Cluster expansion of a lattice gas on the stuffed kagome lattice: how to share the energy among clusters

The infinite stuffed kagome lattice consists of the integer points (x, y), of type A where x and y are both even and B elsewhere, with metric R² = x² + xy + y². Each site has an occupation n = 0 or 1, and H = Σ V nᵢnⱼ + Σ W nᵢnⱼnₖ + Σ Y nᵢnⱼnₖnₗ − Σ μ nᵢ, counting each pair once, with couplings labelled by symmetry class. W acts on every image of the equilateral triangle (0,0), (1,0), (0,1) (3/2 per site). Y acts on every image of the rhombus (0,0), (1,0), (−1,1), (0,1) (3/2 per site).

class | R² | example | pairs per site
1 | 1 | (0,0) to (1,0), A–B | 3/2
1′ | 1 | (1,0) to (0,1), B–B | 3/2
2′ | 3 | (−1,0) to (0,1), B–B | 3/2

Bound the ground-state energy per site, E₀, for (V₁, V₁′, V₂′, W, Y, μ) = (−5, 5, 1, 1, −1, 2), (12, 11, −8, 4, 3, 13) and (12, 7, 1, −4, −1, 16).

With spatial averages θ = ⟨n⟩, P = ⟨nᵢnⱼ⟩, T = ⟨nᵢnⱼnₖ⟩ and U = ⟨nᵢnⱼnₖnₗ⟩, the energy per site is E = (3/2)V₁P₁ + (3/2)V₁′P₁′ + (3/2)V₂′P₂′ + (3/2)WT + (3/2)YU − (1/4)μθ_A − (3/4)μθ_B. If a cluster's energy ε averages to E over its symmetry images, then E₀ ≥ min ε. Equal shares divide each coefficient by the number of such terms in the cluster. Optimized shares, from a linear program, move weight between terms that are congruent under the lattice's symmetries. Consistent marginals also allow differences of congruent products that are not in H, which average to zero too. Every bound is checked exactly on all states. The clusters need not be nested, and a site's letter also stands for its value.

sites | cluster | terms in θ_A, θ_B, P₁, P₁′, P₂′, T, U | states up to symmetry
7 | a (0,−1), b (1,−1), c (−1,0), d (0,0), e (1,0), f (−1,1), g (0,1) | 1, 6, 6, 6, 6, 6, 6 | 26
8 | a (0,−1), b (1,−1), c (−1,0), d (0,0), e (1,0), f (−1,1), g (0,1), k (1,1) | 1, 7, 6, 8, 6, 6, 6 | 144
13 | a (1,−2), b (−1,−1), c (0,−1), d (1,−1), e (2,−1), f (−1,0), g (0,0), k (1,0), l (−2,1), m (−1,1), o (0,1), p (1,1), r (−1,2) | 1, 12, 6, 18, 12, 6, 6 | 828

The 7-site cluster can be checked by hand. The table below lists its states up to symmetry, with their sums of the terms in θ_A, θ_B, P₁, P₁′, P₂′, T, U, and their energies.
For (−5, 5, 1, 1, −1, 2), equal shares for (θ_A, θ_B, P₁, P₁′, P₂′, T, U) are (−1/2, −1/4, −5/4, 5/4, 1/4, 1/4, −1/4), which gives ε₁ ≥ −17/4.
For (12, 11, −8, 4, 3, 13), equal shares are (−13/4, −13/8, 3, 11/4, −2, 1, 3/4), which gives ε₂ ≥ −87/8.
For (12, 7, 1, −4, −1, 16), equal shares are (−4, −2, 3, 7/4, 1/4, −1, −1/4), which gives ε₃ ≥ −21/4.

abcdefg | sums of its terms | 4ε₁ | 8ε₂ | 4ε₃
0000000 | 0, 0, 0, 0, 0, 0, 0 | 0 | 0 | 0
0000001 | 0, 1, 0, 0, 0, 0, 0 | −1 | −13 | −8
0000011 | 0, 2, 0, 1, 0, 0, 0 | 3 | −4 | −9
0000110 | 0, 2, 0, 0, 1, 0, 0 | −1 | −42 | −15
0000111 | 0, 3, 0, 2, 1, 0, 0 | 8 | −11 | −9
0001000 | 1, 0, 0, 0, 0, 0, 0 | −2 | −26 | −16
0001001 | 1, 1, 1, 0, 0, 0, 0 | −8 | −15 | −12
0001011 | 1, 2, 2, 1, 0, 1, 0 | −8 | 26 | −5
0001110 | 1, 2, 2, 0, 1, 0, 0 | −13 | −20 | −7
0001111 | 1, 3, 3, 2, 1, 2, 1 | −8 | 57 | 2
0010100 | 0, 2, 0, 0, 0, 0, 0 | −2 | −26 | −16
0010101 | 0, 3, 0, 1, 1, 0, 0 | 3 | −33 | −16
0010111 | 0, 4, 0, 3, 2, 0, 0 | 13 | −18 | −9
0011100 | 1, 2, 2, 0, 0, 0, 0 | −14 | −4 | −8
0011101 | 1, 3, 3, 1, 1, 1, 0 | −13 | 21 | 0
0011111 | 1, 4, 4, 3, 2, 3, 2 | −8 | 88 | 9
0110001 | 0, 3, 0, 0, 3, 0, 0 | 0 | −87 | −21
0110011 | 0, 4, 0, 2, 3, 0, 0 | 9 | −56 | −15
0110110 | 0, 4, 0, 2, 2, 0, 0 | 8 | −40 | −16
0110111 | 0, 5, 0, 4, 4, 0, 0 | 19 | −41 | −8
0111001 | 1, 3, 3, 0, 3, 0, 0 | −17 | −41 | −1
0111011 | 1, 4, 4, 2, 3, 2, 1 | −12 | 36 | 8
0111110 | 1, 4, 4, 2, 2, 2, 0 | −12 | 46 | 8
0111111 | 1, 5, 5, 4, 4, 4, 3 | −7 | 103 | 17
1110111 | 0, 6, 0, 6, 6, 0, 0 | 30 | −42 | 0
1111111 | 1, 6, 6, 6, 6, 6, 6 | −2 | 160 | 26

For (−5, 5, 1, 1, −1, 2), take particles only where x + y ≡ 0 mod 2 (4-site cell). Its moments (θ_A, θ_B, P₁, P₁′, P₂′, T, U) are (1, 1/3, 1/3, 0, 0, 0, 0), so E₀ ≤ −7/2. The table gives a lowest state of each cluster under equal shares, and its lower bounds. Gaps, in brackets, are relative to the ordering energy (a uniformly random configuration’s energy minus this one’s), −17/32 + 7/2 = 95/32. Consistent marginals gain nothing over optimized shares on these clusters. An entry “same” repeats the bound to its left.

sites | lowest state | equal | optimized
7 | 0111001 | −17/4 (25%) | same
8 | 01110010 | −29/7 (22%) | −7/2
13 | 0011011101100 | −11/2 (67%) | −7/2

So E₀ = −7/2. On 8 sites equal shares pick 01110010, which, averaged over the cluster's symmetries, gives ⟨b⟩ = 1/2 but ⟨k⟩ = 0, although these are congruent.

For (12, 11, −8, 4, 3, 13), take particles only at (1,0), (0,1), (2,1), (3,1), (1,2), (1,3), with periods (2,2), (−2,4) (12-site √3×√3 cell). Its moments are (0, 2/3, 0, 1/3, 2/3, 0, 0), so E₀ ≤ −9. Gaps, in brackets, are relative to the ordering energy, 5/32 + 9 = 293/32. Consistent marginals gain nothing over optimized shares on these clusters.

sites | lowest state | equal | optimized
7 | 0110001 | −87/8 (20%) | same
8 | 01100010 | −285/28 (13%) | −9
13 | 1100101010011 | −113/8 (56%) | −9

So E₀ = −9. On 8 sites equal shares pick 01100010, which gives ⟨a⟩ = 1/2 but ⟨k⟩ = 0.

For (12, 7, 1, −4, −1, 16), take particles only where x − y ≡ 0 mod 3 (12-site √3×√3 cell). Its moments are (1/3, 1/3, 0, 0, 1/3, 0, 0), so E₀ ≤ −29/6. Gaps, in brackets, are relative to the ordering energy, −43/32 + 29/6 = 335/96. Consistent marginals gain nothing over optimized shares on these clusters.

sites | lowest state | equal | optimized
7 | 0110001 | −21/4 (12%) | same
8 | 00010001 | −40/7 (25%) | −29/6
13 | 1100101010011 | −37/4 (127%) | −29/6

So E₀ = −29/6.

The linear programs for the two largest clusters took 0.07 s on 8 sites and 0.2 s on 13 sites.